Casimir bounds for a Heisenberg magnet in a field on an infinite decorated chain of three sites per cell

Site i has spin sᵢ and spin vector Sᵢ (ħ = 1). H is the sum of h over all shifts of the site numbers by multiples of 3. Enclose the ground-state energy per cell, e₀, for
  h = S₁·S₃ + 2S₁·S₄ + 2S₂·S₃ + S₂·S₅ + 3S₂·S₆ + 3S₃·S₆ − 21(S₁ᶻ + S₂ᶻ + S₃ᶻ), with all spins 3/2

Giving each term its own lowest eigenvalue, e₀ ≥ −279/2. Larger blocks can do better, and the addition of angular momenta solves some of them. Translates of a term count as the same term.

Two groups of sites whose spins add up to p and q have, at total spin S, a scalar product of at least [S(S+1) − p(p+1) − q(q+1)]/2. When a block's field μ equals one of its allowed values of S, S(S+1)/2 − μS is least there. Allowing single bonds to take shares of the field, write h as the sum of the left sides in
  −S₁·S₄ ≥ −9/4
  (1/2)(−S₂·S₅) ≥ −9/8
  3[S₄·S₁ − 3(S₁ + S₄)ᶻ] ≥ 3[(12 − 2·(15/4))/2 − 9] = −81/4
  S₁·S₃ − 3(S₁ + S₃)ᶻ ≥ (12 − 2·(15/4))/2 − 9 = −27/4
  (3/2)[S₅·S₂ − 3(S₂ + S₅)ᶻ] ≥ (3/2)[(12 − 2·(15/4))/2 − 9] = −81/8
  2[S₂·S₃ − 3(S₂ + S₃)ᶻ] ≥ 2[(12 − 2·(15/4))/2 − 9] = −27/2
  3[S₂·S₆ − 2(S₂ + S₆)ᶻ] ≥ 3[(6 − 2·(15/4))/2 − 4] = −57/4
  3[S₆·S₃ − (S₃ + S₆)ᶻ] ≥ 3[(2 − 2·(15/4))/2 − 1] = −45/4
The shared terms add up: −1 + 3 = 2 for S₁·S₄; −1/2 + 3/2 = 1 for S₂·S₅; −3·6 − 1·3 = −21 for S₁ᶻ; −1·3 − 2·3 − 3·2 − 3·2 = −21 for S₃ᶻ; −(3/2)·6 − 2·3 − 3·2 = −21 for S₂ᶻ. So e₀ ≥ −159/2 = −79.5.

Allowing stars (a site with some of its neighbours), write h as the sum of the left sides in
  (16/27)(−S₁·S₄) ≥ −4/3
  S₅·S₂ − 2(S₂ + S₅)ᶻ ≥ (6 − 2·(15/4))/2 − 4 = −19/4
  (5/8)[S₆·S₃ − (S₃ + S₆)ᶻ] ≥ (5/8)[(2 − 2·(15/4))/2 − 1] = −75/32
  (19/8)[S₆·S₃ − 2(S₃ + S₆)ᶻ] ≥ (19/8)[(6 − 2·(15/4))/2 − 4] = −361/32
  (35/27)[S₄·(S₁ + S₇) − (9/2)(S₁ + S₄ + S₇)ᶻ] ≥ (35/27)[(99/4 − 15/4 − 12)/2 − 81/4] = −245/12
  S₆·(S₂ + S₄) − (7/2)(S₂ + S₄ + S₆)ᶻ ≥ (63/4 − 15/4 − 12)/2 − 49/4 = −49/4
  (1/4)[S₆·(S₂ + S₅) − (5/2)(S₂ + S₅ + S₆)ᶻ] ≥ (1/4)[(35/4 − 15/4 − 12)/2 − 25/4] = −39/16
  (7/4)[S₆·(S₂ + S₅) − (7/2)(S₂ + S₅ + S₆)ᶻ] ≥ (7/4)[(63/4 − 15/4 − 12)/2 − 49/4] = −343/16
Here −16/27 + (35/27)·2 = 2 for S₁·S₄; −1·4 − 1·(7/2) − (1/4)·5 − (7/4)·7 = −21 for S₂ᶻ; 5/8 + 19/8 = 3 for S₃·S₆; −(5/8)·2 − (19/8)·4 − 1·(7/2) − (1/4)·(5/2) − (7/4)·(7/2) = −21 for S₃ᶻ; −(35/27)·(27/2) − 1·(7/2) = −21 for S₁ᶻ; 1 + 1/4 + 7/4 = 3 for S₂·S₆; 1/4 + 7/4 = 2 for S₂·S₃. So e₀ ≥ −305/4 = −76.25.

Over all pairs of a group with total spin S, Σ Sᵢ·Sⱼ = [S(S+1) − Σ sᵢ(sᵢ+1)]/2. Allowing fully connected groups, write h as the sum of the left sides in
  (4/9)(−S₁·S₄) ≥ −1
  (11/27)(−S₂·S₅) ≥ −11/12
  (3/4)[S₆·S₃ − (S₃ + S₆)ᶻ] ≥ (3/4)[(2 − 2·(15/4))/2 − 1] = −45/16
  (1/4)[S₆·S₃ − 2(S₃ + S₆)ᶻ] ≥ (1/4)[(6 − 2·(15/4))/2 − 4] = −19/16
  (11/9)[S₄·(S₁ + S₇) − (9/2)(S₁ + S₄ + S₇)ᶻ] ≥ (11/9)[(99/4 − 15/4 − 12)/2 − 81/4] = −77/4
  (19/27)[S₅·(S₂ + S₈) − (9/2)(S₂ + S₅ + S₈)ᶻ] ≥ (19/27)[(99/4 − 15/4 − 12)/2 − 81/4] = −133/12
  S₆·(S₂ + S₄) − (9/2)(S₂ + S₄ + S₆)ᶻ ≥ (99/4 − 15/4 − 12)/2 − 81/4 = −63/4
  2[S₂·S₃ + S₂·S₆ + S₃·S₆ − (7/2)(S₂ + S₃ + S₆)ᶻ] ≥ 2[(63/4 − 3·(15/4))/2 − 49/4] = −20
Here −4/9 + (11/9)·2 = 2 for S₁·S₄; −11/27 + (19/27)·2 = 1 for S₂·S₅; 3/4 + 1/4 + 2 = 3 for S₃·S₆; −(3/4)·2 − (1/4)·4 − 1·(9/2) − 2·7 = −21 for S₃ᶻ; −(11/9)·(27/2) − 1·(9/2) = −21 for S₁ᶻ; −(19/27)·(27/2) − 1·(9/2) − 2·(7/2) = −21 for S₂ᶻ; 1 + 2 = 3 for S₂·S₆. So e₀ ≥ −72. Allowing bipartite blocks (two groups with every bond between them) gains nothing.

For an upper bound, take the state, repeated every six sites, with
  S₉ and S₆ coupled to spin 2 up, with scalar product −3/4 and ⟨S₆ᶻ⟩ = ⟨S₉ᶻ⟩ = 1
  S₂ᶻ = S₄ᶻ = S₅ᶻ = S₇ᶻ = 3/2
The moments follow from a rule: if spins p and q are coupled to total spin S with Sᶻ = S, the first has the mean z component [S(S+1) + p(p+1) − q(q+1)]/(2S + 2). A bond between separate factors of the state gives ⟨Sᵢᶻ⟩⟨Sⱼᶻ⟩. Two cells give e₀ ≤ [3/2 + 2·(3/2)·(3/2) + 2·(3/2) + (3/2)·(3/2) + 3·(3/2) + 3 + 3/2 + 2·(9/4) + 2·(3/2) + (3/2)·(3/2) + 3·(3/2) + 3·(−3/4) − 21·8]/2 = −543/8 = −67.875.

Hence −72 ≤ e₀ ≤ −67.875, a gap of 6.1% of the trial energy's depth below the spectrum's mean (at 0).